Casimir inequalities for the spin-(½, 1, ½, ½) Heisenberg chain of linked three-pointed stars

Each cell n ∈ ℤ has spins aₙ, bₙ, cₙ and dₙ of lengths ½, 1, ½ and ½ (ħ = 1), and

H = Σₙ [2 (aₙ·bₙ + bₙ·cₙ + bₙ·dₙ) + 3 dₙ·aₙ₊₁].

Bound the ground-state energy per cell, e, in exact rationals by adding angular momenta.

Bounds and percentage ranges are rounded outwards (lower ends down, upper ends up), but a fraction's decimal after ≈ is rounded to the nearest. The gap and percentages come from the printed bounds.

Averaged over n, let x = ⟨aₙ·bₙ + bₙ·dₙ⟩/2, y = ⟨bₙ·cₙ⟩ and z = ⟨dₙ·aₙ₊₁⟩, so that e = 4x + 2y + 3z. A block here is two groups of spins, with one coupling inside each and one between them. The pairs in a group of total length A add up to [A(A + 1) − Σs(s + 1)]/2, and groups of lengths A ≥ B have a scalar product in [−B(A + 1), AB]. A block's lowest level, averaged over its images under the lattice's symmetries, is a linear inequality on the means, and a linear program combines these.

Single bonds give x ≥ −1, y ≥ −1 and z ≥ −3/4, so e ≥ −4 − 2 − 9/4 = −33/4 = −8.25.

Blocks of three spins:
- a₂·(d₁ + b₂) ≥ −½×(3/2 + 1), so x + z ≥ −5/4 (the last optimum had −7/4).
Then e = x + 3(x + z) + 2y ≥ −1 − 15/4 − 2 = −27/4 = −6.75. An optimal point is x = −1, y = −1, z = −1/4.

Blocks of four spins:
- b₁·(a₁ + c₁ + d₁) ≥ −1×(3/2 + 1), so 2x + y ≥ −5/2 (was −3).
Then e = (1/2)(2x + y) + 3(x + z) + (3/2)y ≥ −5/4 − 15/4 − 3/2 = −13/2 = −6.5. An optimal point is x = −3/4, y = −1, z = −1/2. Such blocks of five or six gain nothing in x, y and z alone.

All two-group blocks of up to six among seven consecutive spins (ordered a₁, b₁, c₁, d₁, a₂, …), with 16 unknowns, stay at −13/2.

From above, take products of blocks in which two groups at full length are coupled to their least total spin. The projection theorem gives the moments, and a bond between blocks has their product. Periods of 1 and 2 cells were searched.
- Single spins, repeated every two cells: point a₁, c₁, d₁, b₂ up and b₁, a₂, c₂, d₂ down. Then x = −1/2, y = −1/2 and z = −1/4, so e ≤ −15/4 = −3.75.
- Pairs, repeated every cell: couple b₁ with c₁ to total spin ½, pointing up, so that ⟨b₁·c₁⟩ = −1, ⟨bᶻ₁⟩ = 2/3 and ⟨cᶻ₁⟩ = −1/6; couple d₁ with a₂ to a singlet, so that ⟨d₁·a₂⟩ = −3/4. Then x = 0, y = −1 and z = −3/4, so e ≤ −17/4 = −4.25.
- Up to five spins, repeated every two cells: couple a₁ + c₁ + d₁ (spin 3/2) with b₁ to total spin ½, pointing up, so that, for example, ⟨a₁·b₁⟩ = −5/6, ⟨aᶻ₁⟩ = 5/18 and ⟨bᶻ₁⟩ = −1/3; likewise a₂ + c₂ + d₂ with b₂, pointing down. Then x = −5/6, y = −5/6 and z = −25/324, so e ≤ −565/108 ≈ −5.2315.

Numerically, weighted clusters of 11 spins certify e ≥ −5.950 (0.2 s for the best cluster tried), and a matrix-product state of bond dimension 32 certifies e ≤ −5.881 (1 s). The gap between the rational bounds −13/2 and −565/108 is 1.27, about 22% of |e| ≈ 5.881. By the numerical bounds, the rational lower bound's own error is 43 to 49% of that gap.

The matrix-product state has x = −0.6754, y = −0.9372 and z = −0.4351 (uncertified). Its excess over −13/2 is the sum of each inequality's slack times its multiplier:

inequality | slack | multiplier | product
2x + y ≥ −5/2 | 0.2120 | 1/2 | 0.1060
x + z ≥ −5/4 | 0.1395 | 3 | 0.4185
y ≥ −1 | 0.0628 | 3/2 | 0.0942

These products, from the rounded means, add up to 0.6187.

With coupling J on the z bonds, e = 4x + 2y + Jz. The inequalities above give:

J | optimal x, y, z | e ≥
0 to 4 | −3/4, −1, −1/2 | −5 − (1/2)J
4 to 8 | −1/2, −1, −3/4 | −4 − (3/4)J